Boundary terms in a cluster bound for the Kondo lattice model on the zigzag ladder at n = 1

Spin-½ electrons move on an infinite one-dimensional lattice. Each site i also has a localized spin ½, labelled i′. The bonds are of two types:
  α (first neighbours): j–(j+1)
  β (second neighbours): j–(j+2)
Each site has four bonds.

  H = −Σ_bonds t T_ij + Σ_sites J_K S_i·S_i′,

with T_ij = Σ_σ (c†_iσ c_jσ + h.c.), n_i = n_i↑ + n_i↓ and S_i the spin at i. Here t = 1 and J_K = 2. There is n = 1 electron per site, and e is the ground-state energy per site.

Take 4 consecutive sites, numbered 1 to 4. Which equalities between the means of equivalent operators raise its lower bound on e most, once the weights of H's own terms are optimized?

Bounds are rounded outwards (lower ones down, upper ones up). Gaps and percentages come from the printed numbers.

Averaging a ground state over the lattice's symmetries keeps its energy and gives equivalent terms equal means. So if a cluster operator h has the same total coefficient, for each type of term, as one cell of H − μ Σ n_i, then e − μ = ⟨h⟩, which is at least the lowest level λ of h over all sectors of particle number and Sᶻ. Each bound has its own best μ, and a cluster's means refer to a mixture of the lowest states of h with the right density. The cluster has the bonds α 12 23 34, β 13 24. Equal weights give
  h = −(1/3)(T_12 + T_23 + T_34) − 0.5(T_13 + T_24) + 0.5(S_1·S_1′ + S_2·S_2′ + S_3·S_3′ + S_4·S_4′) − μ[0.25(n_1 + n_2 + n_3 + n_4)],
and e ≥ −2.5080 at μ ≈ 0.00. The largest sector has 346 states. Some of the means that should agree are (uncertified)
  S_1·S_1′ −0.419, S_2·S_2′ −0.380;
  T_12 0.375, T_23 0.541;
  n_1 1.040, n_2 0.960.
The optimized weights, at μ = 0, round to
  h = −0.66(T_12 + T_34)/2 − 0.34 T_23 − (T_13 + T_24)/2 + 0.34(S_1·S_1′ + S_4·S_4′)/2 + 1.66(S_2·S_2′ + S_3·S_3′)/2 + 0.03(n_1 + n_4)/2 − 0.03(n_2 + n_3)/2.
With 0, 1, 2, … electrons the lowest levels are about 0.00, −1.36, −2.26, −2.41, −2.495, −2.33, −1.96, −0.99, 0.00. The proved minimum gives e ≥ −2.4947. A separate certificate, not shown, has less rounded coefficients, and its own minimum over all particle numbers gives −2.4946.

Upper bounds come from trial states. Uncorrelated sites, filled at random so as to minimize just the on-site terms, have energy −1.5. A Fermi sea among frozen local spins (hardly any net spin) gives e ≤ −1.6880. Matrix-product states of bond dimension 16, 40 and 100 give e ≤ −2.0594, −2.0985 and −2.1077. A gap is the distance from a lower bound to −2.1077, relative to the energy −1.5 + 2.1077 = 0.6077 gained over the uncorrelated sites.

If operators F and G are equivalent in the lattice, a multiple of F − G may be added to h, and the best one forces ⟨F⟩ = ⟨G⟩. Below, operators are averaged over the permutations generated by (1 4)(2 3). We write d_i = n_i↑ n_i↓, X_ij = Σ_σ (c†_iσ c_jσ + h.c.) n_i,−σ, S_ij = ½ c†_i σ c_j + h.c. (σ being the Pauli matrices) and R_kij = c†_k↑ c†_k↓ (c_i↓ c_j↑ + c_j↓ c_i↑) + h.c. For the five types of operator whose means disagree most, among simple ones on up to three orbitals, imposing just the most violated relation gives
  S_2′·S_23 − S_1′·S_12, with mean 0.267: e ≥ −2.4407;
  n_2 S_2′·S_3′ − n_2 S_1′·S_2′, with mean 0.217: e ≥ −2.4834;
  n_1 S_2′·S_3′ − n_2 S_3′·S_4′, with mean 0.191: e ≥ −2.4872;
  S_2′·S_3′ − S_1′·S_2′, with mean 0.187: e ≥ −2.4869;
  n_1 S_1′·S_2 − n_2 S_2′·S_3, with mean 0.126: e ≥ −2.4755.
Each step below makes such trials and keeps the best, reoptimizing all coefficients.
step | F | G | ⟨F⟩, ⟨G⟩ before | both after | lower bound | its rise as a share of the starting gap
1 | S_2′·S_23 | S_1′·S_12 | 0.218, −0.049 | 0.155 | −2.4407 | 14%
2 | S_1′·S_12 | S_2′·S_12 | 0.155, 0.038 | 0.146 | −2.4315 | 2.4%
3 | R_234 | R_123 | 0.088, 0.063 | 0.075 | −2.4295 | 0.5%
4 | S_1·S_23 | S_2·S_34 | −0.026, −0.062 | −0.046 | −2.4254 | 1.1%
5 | n_2 S_1·S_2′ | n_2 S_2′·S_3 | −0.002, −0.027 | −0.017 | −2.4248 | 0.2%
6 | n_1 S_1′·S_2′ | n_2 S_2′·S_3′ | 0.030, −0.033 | −0.007 | −2.4217 | 0.8%
7 | X_12 | X_21 | 0.202, 0.194 | 0.197 | −2.4213 | 0.1%
8 | n_2 d_3 | n_1 d_2 | 0.141, 0.135 | 0.138 | −2.4211 | 0.1%
9 | n_2 S_3′·S_4 | n_1 S_2′·S_3 | 0.014, 0.009 | 0.010 | −2.4208 | 0.1%
10 | n_2 S_2′·S_4 | n_1 S_1′·S_3 | 0.122, 0.118 | 0.122 | −2.4199 | 0.2%
11 | X_21 | X_23 | 0.195, 0.192 | 0.193 | −2.4196 | 0.1%
12 | n_2 S_3·S_4 | n_1 S_2·S_3 | −0.001, −0.008 | −0.004 | −2.4192 | 0.1%
13 | S_1′·S_23 | S_2′·S_34 | −0.054, −0.057 | −0.056 | −2.4188 | 0.1%
14 | n_1 S_2·S_2′ | n_2 S_1·S_1′ | −0.422, −0.427 | −0.424 | −2.4186 | 0.1%
15 | n_1 S_1′·S_2′ | n_2 S_1′·S_2′ | −0.002, −0.007 | −0.004 | −2.4184 | 0.1%

At step 4 the largest mismatch, 0.039 between n_2 S_3′·S_4′ and n_1 S_2′·S_3′, would have gained 0.0005, against 0.0041 for the one kept.

Optimizing the weights of H's terms imposes 3 relations and gives −2.4946. Whole families (on any orbitals, primed or not), with P_ij = c†_i↑ c†_i↓ c_j↓ c_j↑ + h.c. and Y_ij = Σ_σ (c†_iσ c_jσ + h.c.)(n_i,−σ − n_j,−σ)², add to that:
family | more relations | lower bound | share of that gap closed
+ S_k·S_ij | 5 | −2.4297 | 17%
+ d_k S_i·S_j | 14 | −2.4519 | 11%
+ n_k S_i·S_j | 14 | −2.4546 | 10%
+ X_ij | 3 | −2.4610 | 8.7%
+ S_i·S_j | 5 | −2.4770 | 4.5%
+ d_k T_ij | 1 | −2.4787 | 4.1%
+ P_ij | 1 | −2.4811 | 3.5%
+ n_i d_j | 3 | −2.4859 | 2.2%
+ d_i d_j | 1 | −2.4899 | 1.2%
+ Y_ij | 1 | −2.4911 | 0.9%
+ R_kij | 1 | −2.4923 | 0.6%
+ n_k T_ij | 1 | −2.4938 | 0.2%
+ d_i | 1 | −2.4944 | 0.1%
+ the families on up to two orbitals together | 16 | −2.4421 | 14%
+ the families on up to three orbitals together | 52 | −2.4175 | 20%
The first eight families' largest mismatches at the optimized weights are S_2′·S_23 0.218 against S_1′·S_12 −0.049; d_2 S_2′·S_3′ 0.020 against d_2 S_1′·S_2′ −0.032; n_2 S_2′·S_3′ 0.083 against n_2 S_1′·S_2′ −0.134; X_23 0.298 against X_12 0.172; S_2′·S_3′ 0.064 against S_1′·S_2′ −0.123; d_1 T_23 0.022 against d_2 T_34 −0.025; P_12 0.024 against P_23 −0.001; n_1 d_3 0.053 against n_2 d_4 0.028.
The family n_i n_j, with one relation, gains next to nothing alone and has no row. The last row took 5 s from a warm start, and the 15 chosen relations reach 99% of its gain over their starting point.

The gap 0.3098 of the best bound splits among the terms of H by the difference of their uncertified means:
term | coefficient per site | mean in the bound | in the best trial state | part of the gap
S_i·S_i′ | 2 | −0.4289 | −0.5162 | −0.175
T_ij on α bonds | −1 | 0.2451 | 0.5193 | −0.274
T_ij on β bonds | −1 | 1.3146 | 0.5561 | 0.759

Result: −2.4175 ≤ e ≤ −2.1077, a gap of 51%. The lower bound comes from adding the families on up to three orbitals together, by a separate certificate that is not shown. The best mean-field energy found, −1.6880, is too high by 0.4197 to 0.7295.